Temple–Kato bounds from the top down for a cosine potential between two walls

(a) A particle on 0 < θ < π, with ψ = 0 at both ends, has H = −d²/dθ² + V with V = cos θ − (1/2) cos 3θ (ħ²/2m = 1). E₀ < E₁ < … are its levels. Starting from a crude lower bound on E₂, enclose E₁ and then E₀.
(b) As in (a), with V = cos θ − cos 3θ.
(c) As in (a), with V = cos θ − 2 cos 3θ.

Bounds are rounded outwards (lower ones down, upper ones up), and energy variances are rounded up. Gaps and percentages come from the rounded numbers as printed.

(a) Writing ψ = f(θ) sin θ turns H into −∇² + V on f, where ∇²f = f″ + 2f′ cot θ, with weight sin²θ, and V gains the constant 1. With c = cos θ ∈ [−1, 1] and the constant 1 included, V = −2c³ + 5c/2 + 1.

Without V, level n is n(n + 2). Since
  V + 1/6 = −2c³ + 5c/2 + 7/6 = (c + 2/3)²(61/24 − 2c) + c²/8 + 1/27 ≥ 0
min–max gives E₂ ≥ 8 − 1/6 = 47/6.

Write η for a state's mean energy and σ² for its variance. For χ = 1/6 + c − c²/6, (H − 4)χ = c⁵/3 − 2c⁴ − 3c³/4 + 5c²/3 + 5c/12 − 1/6. Averaging over the normalized measure, ⟨cⁿ⁺²⟩/⟨cⁿ⟩ = (n + 1)/(n + 4) and odd moments vanish, so ⟨c²⟩ = 1/4, ⟨c⁴⟩ = 1/8, ⟨c⁶⟩ = 5/64, ⟨c⁸⟩ = 7/128 and ⟨c¹⁰⟩ = 21/512. Then
  ‖χ‖² = ⟨c⁴/36 − c³/3 + 17c²/18 + c/3 + 1/36⟩ = 1/288 + 17/72 + 1/36 = 77/288
  (χ, (H − 4)χ) = ⟨−c⁷/18 + 2c⁶/3 − 131c⁵/72 − 49c⁴/36 + 53c³/36 + 13c²/18 − 7c/72 − 1/36⟩ = 5/96 − 49/288 + 13/72 − 1/36 = 5/144
  ‖(H − 4)χ‖² = ⟨c¹⁰/9 − 4c⁹/3 + 7c⁸/2 + 37c⁷/9 − 839c⁶/144 − 77c⁵/18 + 203c⁴/72 + 59c³/36 − 55c²/144 − 5c/36 + 1/36⟩ = 7/1536 + 49/256 − 4195/9216 + 203/576 − 55/576 + 1/36 = 235/9216
so η₁ = 4 + (5/144)/(77/288) = 318/77 and σ₁² = (235/9216)/(77/288) − (10/77)² < 0.0786. As (H − E₁)(H − 47/6) ≥ 0, E₁ ≥ 318/77 − 0.0786/(47/6 − 318/77) > 4.1086.

Now E₁ ≥ 4 serves in Temple's inequality for the lowest level. For f = 1 − c/2, (H − 1)f = c⁴ − 2c³ − 5c²/4 + c. With the same moments,
  ‖f‖² = ⟨c²/4 − c + 1⟩ = 1/16 + 1 = 17/16
  (f, (H − 1)f) = ⟨−c⁵/2 + 2c⁴ − 11c³/8 − 7c²/4 + c⟩ = 1/4 − 7/16 = −3/16
  ‖(H − 1)f‖² = ⟨c⁸ − 4c⁷ + 3c⁶/2 + 7c⁵ − 39c⁴/16 − 5c³/2 + c²⟩ = 7/128 + 15/128 − 39/128 + 1/4 = 15/128
so η = 1 + (−3/16)/(17/16) = 14/17 and σ² = (15/128)/(17/16) − (3/17)² = 183/2312. Thus E₀ ≥ 14/17 − (183/2312)/(4 − 14/17) = 115/144 > 0.7986.

Since E₀ ≤ 14/17, also (H − 14/17)(H − E₁) ≥ 0, and χ gives Kato's E₁ ≤ 318/77 + 0.0786/(318/77 − 14/17) < 4.1537.

So 0.7986 ≤ E₀ ≤ 0.8236, a gap of 1.3% of the zero-point energy (1.89). Numerically (uncertified) E₀ ≈ 0.81746. On the same scale the lower bound misses it by 1.0%, and the upper by 0.32%. The interval 4.1086 ≤ E₁ ≤ 4.1537, around the numerical 4.12477, is 1.4% of the numerical spacing.

(b) With c = cos θ ∈ [−1, 1] and the constant 1 included, V = −4c³ + 4c + 1.

Without V, level n is n(n + 2). Since
  V + 3/5 = −4c³ + 4c + 8/5 = (c + 3/5)²(22/5 − 4c) + (2/5)(c + 1/5)² ≥ 0
min–max gives E₂ ≥ 8 − 3/5 = 37/5.

For χ = 1/4 + c − c²/4, (H − 4)χ = c⁵ − 4c⁴ − 2c³ + 11c²/4 + c − 1/4. Averaging over the normalized measure, ⟨cⁿ⁺²⟩/⟨cⁿ⟩ = (n + 1)/(n + 4) and odd moments vanish, so ⟨c²⟩ = 1/4, ⟨c⁴⟩ = 1/8, ⟨c⁶⟩ = 5/64, ⟨c⁸⟩ = 7/128 and ⟨c¹⁰⟩ = 21/512. Then
  ‖χ‖² = ⟨c⁴/16 − c³/2 + 7c²/8 + c/2 + 1/16⟩ = 1/128 + 7/32 + 1/16 = 37/128
  (χ, (H − 4)χ) = ⟨−c⁷/4 + 2c⁶ − 13c⁵/4 − 59c⁴/16 + 2c³ + 7c²/4 − 1/16⟩ = 5/32 − 59/128 + 7/16 − 1/16 = 9/128
  ‖(H − 4)χ‖² = ⟨c¹⁰ − 8c⁹ + 12c⁸ + 43c⁷/2 − 16c⁶ − 39c⁵/2 + 89c⁴/16 + 13c³/2 − 3c²/8 − c/2 + 1/16⟩ = 21/512 + 21/32 − 5/4 + 89/128 − 3/32 + 1/16 = 57/512
so η₁ = 4 + (9/128)/(37/128) = 157/37 and σ₁² = (57/512)/(37/128) − (9/37)² = 1785/5476. As (H − E₁)(H − 37/5) ≥ 0, E₁ ≥ 157/37 − (1785/5476)/(37/5 − 157/37) = 9671/2336 > 4.139.

Now E₁ ≥ 33/8 serves in Temple's inequality for the lowest level. For f = 1 − c/2, (H − 1)f = 2c⁴ − 4c³ − 2c² + 5c/2. With the same moments,
  ‖f‖² = ⟨c²/4 − c + 1⟩ = 1/16 + 1 = 17/16
  (f, (H − 1)f) = ⟨−c⁵ + 4c⁴ − 3c³ − 13c²/4 + 5c/2⟩ = 1/2 − 13/16 = −5/16
  ‖(H − 1)f‖² = ⟨4c⁸ − 16c⁷ + 8c⁶ + 26c⁵ − 16c⁴ − 10c³ + 25c²/4⟩ = 7/32 + 5/8 − 2 + 25/16 = 13/32
so η = 1 + (−5/16)/(17/16) = 12/17 and σ² = (13/32)/(17/16) − (5/17)² = 171/578. Thus E₀ ≥ 12/17 − (171/578)/(33/8 − 12/17) = 96/155 > 0.619.

Since E₀ ≤ 12/17, also (H − 12/17)(H − E₁) ≥ 0, and χ gives Kato's E₁ ≤ 157/37 + (1785/5476)/(157/37 − 12/17) = 7717/1780 < 4.336.

So 0.619 ≤ E₀ ≤ 0.706, a gap of 3.9% of the zero-point energy (2.22). Numerically (uncertified) E₀ ≈ 0.6792. On the same scale the lower bound misses it by 2.7%, and the upper by 1.2%. The interval 4.139 ≤ E₁ ≤ 4.336, around the numerical 4.2406, is 5.5% of the numerical spacing.

(c) With c = cos θ ∈ [−1, 1] and the constant 1 included, V = −8c³ + 7c + 1.

Without V, level n is n(n + 2). Since
  V + 8/5 = −8c³ + 7c + 13/5 = (c + 11/20)²(6959/810 − 8c) + (169/810)(c − 19/260)² ≥ 0
min–max gives E₂ ≥ 8 − 8/5 = 32/5.

For χ = 1/4 + c, (H − 5)χ = −8c⁴ − 2c³ + 7c² + 3c/4 − 1. Averaging over the normalized measure, ⟨cⁿ⁺²⟩/⟨cⁿ⟩ = (n + 1)/(n + 4) and odd moments vanish, so ⟨c²⟩ = 1/4, ⟨c⁴⟩ = 1/8, ⟨c⁶⟩ = 5/64 and ⟨c⁸⟩ = 7/128. Then
  ‖χ‖² = ⟨c² + c/2 + 1/16⟩ = 1/4 + 1/16 = 5/16
  (χ, (H − 5)χ) = ⟨−8c⁵ − 4c⁴ + 13c³/2 + 5c²/2 − 13c/16 − 1/4⟩ = −1/2 + 5/8 − 1/4 = −1/8
  ‖(H − 5)χ‖² = ⟨64c⁸ + 32c⁷ − 108c⁶ − 40c⁵ + 62c⁴ + 29c³/2 − 215c²/16 − 3c/2 + 1⟩ = 7/2 − 135/16 + 31/4 − 215/64 + 1 = 29/64
so η₁ = 5 + (−1/8)/(5/16) = 23/5 and σ₁² = (29/64)/(5/16) − (2/5)² = 129/100. As (H − E₁)(H − 32/5) ≥ 0, E₁ ≥ 23/5 − (129/100)/(32/5 − 23/5) = 233/60 > 3.88.

Now E₁ ≥ 15/4 serves in Temple's inequality for the lowest level. For f = 1 − c, Hf = 8c⁴ − 8c³ − 7c² + 3c + 1. With the same moments,
  ‖f‖² = ⟨c² − 2c + 1⟩ = 1/4 + 1 = 5/4
  (f, Hf) = ⟨−8c⁵ + 16c⁴ − c³ − 10c² + 2c + 1⟩ = 2 − 5/2 + 1 = 1/2
  ‖Hf‖² = ⟨64c⁸ − 128c⁷ − 48c⁶ + 160c⁵ + 17c⁴ − 58c³ − 5c² + 6c + 1⟩ = 7/2 − 15/4 + 17/8 − 5/4 + 1 = 13/8
so η = (1/2)/(5/4) = 2/5 and σ² = (13/8)/(5/4) − (2/5)² = 57/50. Thus E₀ ≥ 2/5 − (57/50)/(15/4 − 2/5) = 4/67 > 0.05.

Since E₀ ≤ 2/5, also (H − 2/5)(H − E₁) ≥ 0, and χ gives Kato's E₁ ≤ 23/5 + (129/100)/(23/5 − 2/5) = 687/140 < 4.91.

So 0.05 ≤ E₀ ≤ 0.40, a gap of 12% of the zero-point energy (2.83). Numerically (uncertified) E₀ ≈ 0.314. On the same scale the lower bound misses it by 9.3%, and the upper by 3.0%. The interval 3.88 ≤ E₁ ≤ 4.91, around the numerical 4.517, is 25% of the numerical spacing.